Choosing moments to bound the energy of a seven-site cluster with 10 bonds in the extended Hubbard model

The seven sites have one orbital each, and the 10 bonds are 1–2–3–4–5, 6–7, 1–3, 1–5, 2–5, 4–6 and 4–7. The Hamiltonian is H = −t Σ hᵢⱼ + U Σ nᵢ↑nᵢ↓ + V Σ (nᵢ − 1)(nⱼ − 1), where hᵢⱼ = Σσ (c†ᵢσ cⱼσ + h.c.) hops along a bond. Here t = −1, U = 2 and V = 0.5 on the bonds, so energies are in units of |t|.

E₀ is the lowest energy of this finite lattice model with seven electrons. Which of 11 families of constraints raise a lower bound on it most?

Bounds are rounded outwards (lower ones down, upper ones up). Unless stated otherwise, gaps and percentages come from the printed numbers.

The one-electron levels are −2.343, −1 (twice), −0.471, 0, 1.814 and 3, so seven free electrons leave an open shell, with one in the orbital at −0.471, at a total of −9.16. With the interaction, the best determinant found gives E₀ ≤ −6.28548, and a Lanczos vector of spin 1/2 over 1225 determinants gives E₀ ≤ −6.52169. Their difference, 0.23621, serves as the correlation energy.

A ground state chosen with total Sᶻ = ½ makes the matrix ⟨A†B⟩ positive semidefinite for A, B in any list of operators, and has ⟨A†(Σnᵢ − 7)⟩ = ⟨A†(Sᶻ − ½)⟩ = 0, so the least ⟨H⟩ under these conditions is a lower bound. The first list has 1, cᵢσ, nᵢ, nᵢ↑nᵢ↓, cᵢ↑cᵢ↓, the spins Sᵢ and their adjoints. Averaging over the eight permutations of the sites that preserve H leaves 120 unknown moments, and the bound is −8.31266. No state has the optimal moments found. They make site 6 empty, single and double with probabilities p₀ = 0.000, p₁ = 1.000 and p₂ = 0.000, for which Cauchy–Schwarz limits √(⟨h₄₆⟩² + ⟨h₆₇⟩²) to √(8p₁)(√p₀ + √p₂) = 0.00, yet they have √(0.635² + 1.541²) = 1.67.

At site 1 the equations of motion are
  [c₁↑, H] = c₂↑ + c₃↑ + c₅↑ + 2n₁↓c₁↑ + φc₁↑,
  [n₁↓c₁↑, H] = 2n₁↓c₁↑ + φn₁↓c₁↑ + (n₁↓c₂↑ − S⁻₁c₂↓ + c†₂↓c₁↑c₁↓) + (n₁↓c₃↑ − S⁻₁c₃↓ + c†₃↓c₁↑c₁↓) + (n₁↓c₅↑ − S⁻₁c₅↓ + c†₅↓c₁↑c₁↓),
where φ = 0.5(n₂ − 1) + 0.5(n₃ − 1) + 0.5(n₅ − 1) is the potential of the other sites.
They suggest some of these 11 candidates, each taken together with adjoints, spin-rotated images and i ↔ j:
- Hubbard operators: nᵢ↓cᵢ↑ on the 7 sites
- bond hops: c†ᵢσ cⱼσ′ on the 10 bonds
- bond pairs: cᵢσ cⱼσ′ on the 10 bonds
- spin-dressed electrons: Sᶻᵢcⱼ↑ + S⁻ᵢcⱼ↓ on the 10 bonds
- pair-dressed holes: c†ⱼ↓cᵢ↑cᵢ↓ on the 10 bonds
- exchange operators: Sᵢ·Sⱼ on the 10 bonds
- distant spin dressings: Sᶻᵢcₖ↑ + S⁻ᵢcₖ↓ on the 7 pairs i, k two bonds apart
- distant hops: c†ᵢσ cₖσ′ on the 7 pairs i, k two bonds apart
- three-site operators: the spin-½ parts of c†cc, one factor per site, on the 14 connected triples
- two-site density matrices: ρ ⪰ 0 on the 10 bonds
- stationarity conditions: ⟨[H, A†B]⟩ = 0, true of any eigenstate, for A and B of the form cᵢ↑ or nᵢ↓cᵢ↑

Each round tries every candidate left. The table gives the share of the remaining gap that it closes, and the best is kept. A row ends when its family is kept. We stop after six rounds. Figures for sets whose bounds aren't printed use unrounded values.

candidate | round 1 | round 2 | round 3 | round 4 | round 5 | round 6
Hubbard operators | 48% | 31% | 23% | 25%
bond hops | 70%
bond pairs | 39% | 24% | 31%
spin-dressed electrons | 0% | 36% | 15% | 16% | 26% | 51%
pair-dressed holes | 28% | 14% | 16% | 8% | 19% | 36%
exchange operators | 0% | 1% | 5% | 1% | 0.3% | 0%
distant spin dressings | 0% | 6% | <0.1% | 0.1% | 16% | 29%
distant hops | 3% | 69%
three-site operators | 0% | 31% | 4% | 6% | 66%
two-site density matrices | 31% | 4% | 22% | 8% | 12% | 6%
stationarity conditions | 0% | 0.2% | 1% | 3% | 5% | 5%

round | added | moments | largest block | seconds for the kept set | E₀ ≥ | gap/correlation energy
1 | bond hops | 347 | 27 | 0.2 | −7.06764 | 231%
2 | distant hops | 493 | 37 | 0.3 | −6.68998 | 71%
3 | bond pairs | 504 | 37 | 0.5 | −6.63770 | 49%
4 | Hubbard operators | 526 | 37 | 0.3 | −6.60861 | 37%
5 | three-site operators | 1314 | 37 | 4.8 | −6.55163 | 13%
6 | spin-dressed electrons | 1679 | 40 | 6.7 | −6.53648 | 6.3%

The distant hops work together with the bond hops: they raise the bound by 0.056 in round 1, but by 0.37766 in round 2. Once the bond hops are in, the gain from Hubbard operators falls from 0.865 to 0.169. Leaving one family out of the final set multiplies its gap by 14 (bond hops), 1.62 (distant hops), 1.56 (bond pairs), 3.2 (Hubbard operators), 4.3 (three-site operators) and 2.0 (spin-dressed electrons).

Here are some uncertified moments of the optima found, beside the symmetry-averaged trial state's. Some spin correlations are left out.

moment | round 1 | round 2 | round 6 | trial state
⟨n₁⟩ | 1.101 | 1.193 | 1.250 | 1.265
⟨n₃⟩ | 0.863 | 0.737 | 0.619 | 0.594
⟨n₄⟩ | 0.960 | 0.985 | 1.004 | 1.013
⟨n₆⟩ | 1.056 | 1.078 | 1.128 | 1.135
⟨n₁↑n₁↓⟩ | 0.185 | 0.280 | 0.348 | 0.363
⟨n₃↑n₃↓⟩ | 0.049 | 0.052 | 0.048 | 0.045
⟨n₄↑n₄↓⟩ | 0.118 | 0.160 | 0.181 | 0.186
⟨n₆↑n₆↓⟩ | 0.169 | 0.197 | 0.255 | 0.262
⟨h₁₂⟩ | −1.072 | −1.315 | −1.415 | −1.433
⟨h₁₃⟩ | −0.713 | −0.695 | −0.718 | −0.730
⟨h₃₄⟩ | −0.876 | −0.776 | −0.741 | −0.726
⟨h₄₆⟩ | −0.732 | −0.723 | −0.691 | −0.695
⟨h₆₇⟩ | −1.337 | −1.446 | −1.631 | −1.650
⟨S₁·S₂⟩ | – | – | −0.255 | −0.245
⟨S₁·S₃⟩ | – | – | −0.051 | −0.051
⟨S₃·S₄⟩ | – | – | −0.055 | −0.047
⟨S₄·S₆⟩ | – | – | −0.032 | −0.031
⟨S₆·S₇⟩ | – | – | −0.360 | −0.361

With the multipliers checked in interval arithmetic, the families kept give −6.53648 ≤ E₀ ≤ −6.52169. For other values of V, here is the bracket with the first list and Hubbard operators, and the share of it that one more family closes.

V | 0 | 0.25 | 1 | 2
E₀ ≤ | −5.923 | −6.174 | −7.332 | −10.325
E₀ ≥ | −6.683 | −7.036 | −8.903 | −13.122
bond hops | 36% | 48% | 71% | 67%
bond pairs | 12% | 23% | 29% | 26%
spin-dressed electrons | 76% | 50% | 7% | 5%
pair-dressed holes | 16% | 14% | 18% | 19%
exchange operators | 0% | 0% | 0% | 0%
distant spin dressings | 24% | 15% | 2% | 4%
distant hops | 0% | 7% | 32% | 26%
three-site operators | 16% | 11% | 19% | 36%
two-site density matrices | 24% | 32% | 31% | 24%
stationarity conditions | 0.2% | 0% | 0% | 0%